Bounds on the spin states of a ligand-bridged ring of ions of spin 1, 1/2 and 1/2

The cluster has seven orbitals and 10 electrons, with model parameters in eV:
- ion A: orbitals d₁ and d₂ at ε = 0; U = 3, J = 0.5
- ligands L, M and P: orbital p at ε = −4; U = 4
- ions B and C: orbital d₁ at ε = 2; U = 3
Each atom has Σ εᵢnᵢ + U Σ nᵢ↑nᵢ↓, plus Kanamori's (U − 5J/2)nᵢnⱼ − 2J Sᵢ·Sⱼ + J(c†ᵢ↑c†ᵢ↓cⱼ↓cⱼ↑ + h.c.) for each pair of its orbitals. The hopping −t Σσ (c†ᵢσ cⱼσ + h.c.) has t = 0.8 for A(d₁)–L(p), B(d₁)–L(p), B(d₁)–M(p), C(d₁)–M(p), C(d₁)–P(p) and A(d₁)–P(p); t = −0.5 for L(p)–M(p), M(p)–P(p) and P(p)–L(p).

E(S) is this finite model's lowest energy with total spin S, measured from −6.5 eV, the rounded minimum without hopping. Which spin is lowest, and how much of the Hilbert space does a proof need?

Bounds are rounded outwards (lower ones down, upper ones up, after a tiny safety margin that can shift even round values). Unless stated otherwise, differences and percentages come from the printed numbers.

Write n(s) for an atom with n electrons and spin s. The atomic multiplets used below are
- A: 1(1/2) at 0; 2(1) at 1.5; 2(0) at 2.5; 3(1/2) at 6.5
- L, M and P: 1(1/2) at −4; 2(0) at −4
- B and C: 0(0) at 0; 1(1/2) at 2; 2(0) at 7

Sort the states of spin S into classes by the multiplet on each atom, merging classes that differ by a symmetry of the bond pattern. If a state's parts have lengths xₖ, then ⟨H⟩ ≥ Σ fₖxₖ² − 2Σ τₖₗxₖxₗ, where fₖ is class k's atomic energy and τₖₗ, for l < k, is the norm of the hopping between two classes. So this comparison matrix's lowest eigenvalue bounds E(S) from below. H also conserves the parity of the electron count in each of {A(d₁), L(p), B(d₁), M(p), C(d₁), P(p)} and A(d₂), so each parity sector can have its own matrix, and E(S) is at least the least of their bounds. Numerically a lowest state lies in (odd, odd) for S = 0, 1 and 2. There the matrix has 34 classes for S = 0, 34 classes for S = 1 and 12 classes for S = 2, of which the table lists the main ones. Hopping within a class lowers f by the amount shown.

class | A L B M C P | f | τ to earlier rows, S = 0 | τ to earlier rows, S = 1 | τ to earlier rows, S = 2 | x² at the bound, S = 1 | true weight
1 | 2(1) 2(0) 1(1/2) 2(0) 1(1/2) 2(0) | 0 | – | – | – | 0.681 | 0.814
2 | 2(0) 2(0) 1(1/2) 2(0) 1(1/2) 2(0) | 1 | – | – | no such state | 0.053 | <10⁻⁵
3 | 2(1) 2(0) 2(0) 2(0) 0(0) 2(0) | 3 | no such state | – | no such state | 0.011 | 0.010
4 | 3(1/2) 2(0) 1(1/2) 2(0) 0(0) 2(0) | 3 | – | – | no such state | 0.014 | 0.002
5 | 1(1/2) 2(0) 2(0) 2(0) 1(1/2) 2(0) | 3.5 | – | – | no such state | 0.008 | 0.002
6 | 2(1) 2(0) 1(1/2) 2(0) 2(0) 1(1/2) | 5 | 1.13 to 1, 0.980 to 5 | 1.13 to 1, 0.980 to 5 | 1.13 to 1 | 0.051 | 0.051
7 | 2(1) 2(0) 2(0) 1(1/2) 1(1/2) 2(0) | 5 | 1.13 to 1, 0.500 to 6 | 1.13 to 1, 1.13 to 3, 0.500 to 6 | 1.13 to 1, 0.500 to 6 | 0.054 | 0.059
8 | 2(1) 2(0) 2(0) 2(0) 1(1/2) 1(1/2) | 5 | 0.980 to 5, 0.500 to 6, 0.500 to 7 | 1.13 to 3, 0.980 to 5, 0.500 to 6, 0.500 to 7 | 0.500 to 6, 0.500 to 7 | 0.009 | 0.005
9 | 3(1/2) 2(0) 1(1/2) 1(1/2) 1(1/2) 2(0) | 5 | 1.39 to 4 | 1.39 to 4 | – | 0.006 | 0.0009
10 | 3(1/2) 2(0) 1(1/2) 2(0) 1(1/2) 1(1/2) | 5 | 1.13 to 1, 1.13 to 2, 1.13 to 4, 0.707 to 9, 0.500 within | 1.13 to 1, 1.13 to 2, 1.13 to 4, 0.707 to 9, 0.500 within | 1.13 to 1, 0.707 to 9, 0.500 within | 0.083 | 0.047
11 | 2(0) 2(0) 1(1/2) 2(0) 2(0) 1(1/2) | 6 | 1.13 to 2, 0.566 to 5 | 1.13 to 2, 0.566 to 5 | no such state | 0.004 | 0.00006
12 | 2(0) 2(0) 2(0) 1(1/2) 1(1/2) 2(0) | 6 | 1.13 to 2, 0.500 to 11 | 1.13 to 2, 0.500 to 11 | no such state | 0.003 | <10⁻⁵
13 | 3(1/2) 1(1/2) 2(0) 2(0) 1(1/2) 1(1/2) | 10 | 0.800 to 6, 0.800 to 8, 0.800 to 10, 0.800 to 11 | 0.800 to 6, 0.800 to 8, 0.800 to 10, 0.800 to 11 | 0.800 to 6, 0.800 to 8, 0.800 to 10 | 0.004 | 0.001
14 | 3(1/2) 2(0) 1(1/2) 1(1/2) 2(0) 1(1/2) | 10 | 0.800 to 7, 1.13 to 9, 0.800 to 10, 0.800 to 12, 0.500 to 13 | 0.800 to 7, 1.13 to 9, 0.800 to 10, 0.800 to 12, 0.500 to 13 | 0.800 to 7, 1.13 to 9, 0.800 to 10, 0.500 to 13 | 0.004 | 0.001
the rest | … | … | … | … | … | 0.015 | 0.007

With their entries unrounded, the whole matrices' lowest eigenvalues are at least −0.9782, −1.0207 and −0.8058. Next, keep all states below a cut in f. Alone they give an upper bound. Keeping their coupling to the rest, whose own block is replaced by floors from its comparison matrix, gives a lower bound. For S = 1 the cuts keep 2, 5, 45, 87 and 177 of 210 states. The last row is a verified diagonalization, and the others took 1.3 s in all.

method | E(0) | E(1) | E(2)
classes by charge alone | ≥ −1.2365 | ≥ −1.2398 | ≥ −0.8115
classes by multiplet | ≥ −1.0810 | ≥ −1.1140 | ≥ −0.8115
classes by multiplet and parity | ≥ −0.9782 | ≥ −1.0207 | ≥ −0.8058
cut at 1 eV | [−0.979, 0.001] | [−1.021, 0.001] | [−0.806, 0.001]
cut at 3 eV | [−0.979, 0.001] | [−1.021, 0.001] | [−0.806, 0.001]
cut at 6 eV | [−0.964, −0.776] | [−0.960, −0.777] | [−0.7940, −0.7445]
cut at 10 eV | [−0.878, −0.777] | [−0.8787, −0.7789] | [−0.7940, −0.7445]
cut at 16 eV | [−0.8578, −0.8566] | [−0.8593, −0.8580] | [−0.7893, −0.7892]
all states | [−0.85780, −0.85779] | [−0.85926, −0.85925] | [−0.78926, −0.78925]

For S = 1 the multiplet bound in the sector shown misses the last row's upper end by 0.16145 eV, or 19% of |E(1)|, which measures the gain from hopping. Making the true state's couplings between classes all negative accounts for 4% of the unrounded slack; that part is interference around loops of classes. The ground state is a triplet, and the singlet is 1.45 to 1.47 meV higher. Given its upper bound, the rows down to the cut at 16 eV already exclude the other spins shown.

With every hopping scaled, the bound by multiplet and parity and a numerical eigenvector give these brackets.

factor | E(0) | E(1) | E(2) | width/|E(1)|
0.25 | [−0.04956, −0.04924] | [−0.04970, −0.04924] | [−0.04906, −0.04903] | 0.93%
0.5 | [−0.2082, −0.2023] | [−0.2108, −0.2024] | [−0.19923, −0.19859] | 4.2%
1.5 | [−2.582, −2.023] | [−2.703, −2.027] | [−1.788, −1.701] | 33%
2 | [−5.032, −3.642] | [−5.004, −3.646] | [−3.066, −2.834] | 37%